7 repelling beads joined by 11 springs

Classical beads a to g move in a plane. Each of the springs ab, ac, af, bc, be, cd, ce, cf, de, ef, eg has the energy r²/2, and each of the 21 pairs of beads adds 1/r³, r being their distance. Springs can cross. Enclose the lowest energy E₀.

Bounds are rounded outwards (lower ones down, upper ones up), the best c down, and energies in other dimensions up. Unless stated otherwise, gaps come from the printed bounds.

For any w > 0, 1/r³ ≥ m(w) − wr²/2 with m = (5/2)(w/3)^(3/5), and equality at w = 3/r⁵. Giving each pair a weight w leaves Σ m(w) plus a quadratic form in the positions, with the matrix Ω = L − L(w), where L is the springs' graph Laplacian and L(w) that of the weights. So Ω ⪰ 0 proves E₀ ≥ Σ m(w).

Equal weights. The degrees are 3, 3, 5, 2, 5, 3, 1, and det(λ − L) = λ(λ − 3)(λ⁵ − 19λ⁴ + 133λ³ − 417λ² + 565λ − 259). Its lowest nonzero root, 0.9399, must cover the eigenvalue 7w of L(w), so w = 0.1342 (rounded down) and E₀ ≥ 8.13.

Paths. There are 11, 9, 1 pairs at graph distances D = 1, 2, 3. Try w = c/D⁵. By Cauchy–Schwarz a pair's r² is at most D times the sum of r² along a shortest path, so it loads each spring there by c/D⁴, shared equally among such paths. The loads, divided by c, are
eg: 1 + 4/16 + 1/81 = 1.2623
be ef: 1 + (13/6)/16 + (1/3)/81 = 1.1395
cd de: 1 + 2/16 = 1.125
ac ce: 1 + (4/3)/16 + (1/3)/81 = 1.0874
bc cf: 1 + (5/6)/16 = 1.0521
ab af: 1 + (2/3)/16 + (1/3)/81 = 1.0458
Loads up to 1 keep Ω ⪰ 0, so c ≈ 0.7922. The unrounded c gives m ≈ 1.1245, 0.1406, 0.0416 and E₀ ≥ 13.67. Testing Ω directly allows c = 0.8594, for 14.36.

Free weights. E is convex in the Gram matrix of the beads, so its minimum in 6 dimensions is easy to find, and its unrounded distances give the best w, here rounded down.
pairs | D | r | w | m | r in 2D
ab af | 1 | 1.281 | 0.869 | 1.1887 | 1.31–1.32
ac | 1 | 1.264 | 0.929 | 1.2373 | 1.22
bc cf | 1 | 1.257 | 0.954 | 1.2572 | 1.04–1.20
be ef | 1 | 1.339 | 0.698 | 1.0423 | 1.37–2.01
cd | 1 | 1.283 | 0.862 | 1.1830 | 1.37
ce | 1 | 1.237 | 1.03 | 1.3163 | 1.04
de | 1 | 1.315 | 0.763 | 1.0995 | 1.23
eg | 1 | 1.330 | 0.72 | 1.0619 | 1.33
ad | 2 | 2.522 | 0.0294 | 0.1558 | 2.55
ae | 2 | 1.930 | 0.112 | 0.3477 | 2.13
bd df | 2 | 2.062 | 0.0804 | 0.2850 | 1.71–2.37
bf | 2 | 1.759 | 0.178 | 0.4591 | 2.08
bg fg | 2 | 2.361 | 0.0409 | 0.1900 | 2.26–3.32
cg | 2 | 2.566 | 0.0269 | 0.1477 | 2.36
dg | 2 | 2.236 | 0.0537 | 0.2237 | 2.15
ag | 3 | 3.109 | 0.0103 | 0.0831 | 3.35
Ω has the diagonal 0.181, 0.18, 0.244, 0.131, 0.979, 0.18, 0.107, and exact elimination finds only the positive pivots 0.181, 0.09, 0.105, 0.004, 0.01, 0.001. So E₀ ≥ 15.24. Weights of 14 digits (<0.01 s) give 15.25, and with the best of 150 descents in 2D,
15.25 ≤ E₀ ≤ 16.32.

Relative to the upper bound, the gap is 50% with equal weights, 16% with paths, 12% with the best c and 6.6% with free weights. The relaxed optimum spans 3 dimensions (numerically), with Σx² = 6.12, 2.67, 1.55 along its principal axes. The trial has Σx² = 7.99, 3.59. Of the gap, from unrounded values, 8.6% is the quadratic form Ω, and the tangents lose 91.4%, led by the rows of be (45.7%), bc (14.6%) and ce (11.8%). The best energies found in 1D (25.58) and in 3D (15.26) obey the same bound.